Three electrons in a double well, in one dimension

Three electrons (ħ = m = 1) move in the continuum on the whole line, in the potential v(x) = −5 exp(−(x + 1.5)²) − 5 exp(−(x − 1.5)²). They have the softened Coulomb repulsion w(r) = 2/√(r² + 0.25). E is the lowest doublet.

Bounds, including those on v and orbital energies, are rounded outwards (lower ones down, upper ones up). Gaps come from the printed numbers.

Cutting the line at ±8 with Neumann conditions can only lower E, and v ≥ −0.001 outside. With one, two or three electrons out there, their repulsion dropped and the rest bounded as below, the energy is at least −6.550 − 0.001 = −6.551, −3.638 − 2 × 0.001 = −3.640 or −3 × 0.001 = −0.003. So a lower bound for |x| < 8 holds on the whole line, up to −6.551.

Inside the cuts, orbitals 1 to 5 have energies of at least −3.638, −3.597, −1.501, −1.111, −0.089. Dropping w gives E ≥ −2 × 3.638 − 3.597 = −10.873.

A preliminary trial state gives E ≤ −6.75. Bazley's inequality w ≥ P[P(w + c)⁻¹P]⁻¹P − c holds for any projection P and shift c > 0. If P keeps the orbital products with energy under the cutoff −6.75 + 3c, all others stay at or above −6.75, and a finite matrix gives the bound. Projected singly, the pairs in the orbitals (1,1,2), even or odd under exchange, would trade means for harmonic means:
pair | number | ⟨w⟩ | 1/⟨1/(w + 0.1)⟩ − 0.1
(1,1) even | 1 | 1.797 | 1.103
(1,2) odd | 1.5 | 1.804 − 1.107 ≈ 0.697 | 0.665
(1,2) even | 0.5 | 1.804 + 1.107 ≈ 2.911 | 2.613
First order is about −10.873 + 1.797 + 1.5 × 0.697 + 0.5 × 2.911 ≈ −6.575. The cutoff −6.45 keeps 35 doublets and gives −6.861. The best trial state's main configurations in the first eight orbitals have these uncertified weights.
orbitals | energy | in that matrix's lowest state | in the best trial state
(1,1,2) | −2 × 3.638 − 3.597 = −10.873 | 0.9662 | 0.9400
(1,2,5) | −3.638 − 3.597 − 0.089 = −7.324 | 0.0117 | 0.0195
(1,1,4) | −2 × 3.638 − 1.111 = −8.387 | 0.0085 | 0.0091
(1,2,3) | −3.638 − 3.597 − 1.501 = −8.736 | 0.0079 | 0.0071
(1,3,4) | −3.638 − 1.501 − 1.111 = −6.250 | left out | 0.0067
(2,3,3) | −3.597 − 2 × 1.501 = −6.599 | 0.0019 | 0.0048
(2,4,4) | −3.597 − 2 × 1.111 = −5.819 | left out | 0.0028
all others | – | 0.0038 | 0.0100

Rayleigh–Ritz with walls at ±8 gives upper bounds, and gaps are relative to w's effect, 4.11.
c | cutoff | Neumann states | lower | upper | gap | time
0.1 | −6.45 | 35 | −6.87 | −6.69 | 4.4% | 70 ms
0.7 | −4.65 | 86 | −6.794 | −6.746 | 1.2% | 80 ms
1.5 | −2.25 | 263 | −6.776 | −6.756 | 0.49% | 0.19 s
3 | 2.25 | 1030 | −6.7667 | −6.7613 | 0.13% | 1.0 s
So −6.7667 ≤ E ≤ −6.7613. Removing electrons in turn (the least spin is lowest, by Lieb–Mattis) leaves two electrons in [−6.54933, −6.54932], costing 0.21197 to 0.21738, then one electron in [−3.63703, −3.63702], costing 2.91229 to 2.91231.

Other repulsions give:
w | E
0.2/√(r² + 0.25) | [−10.44230, −10.44190]
0.5/√(r² + 0.25) | [−9.8077, −9.8059]
1/√(r² + 0.25) | [−8.7684, −8.7643]
3/√(r² + 0.25) | [−6.22, −4.90]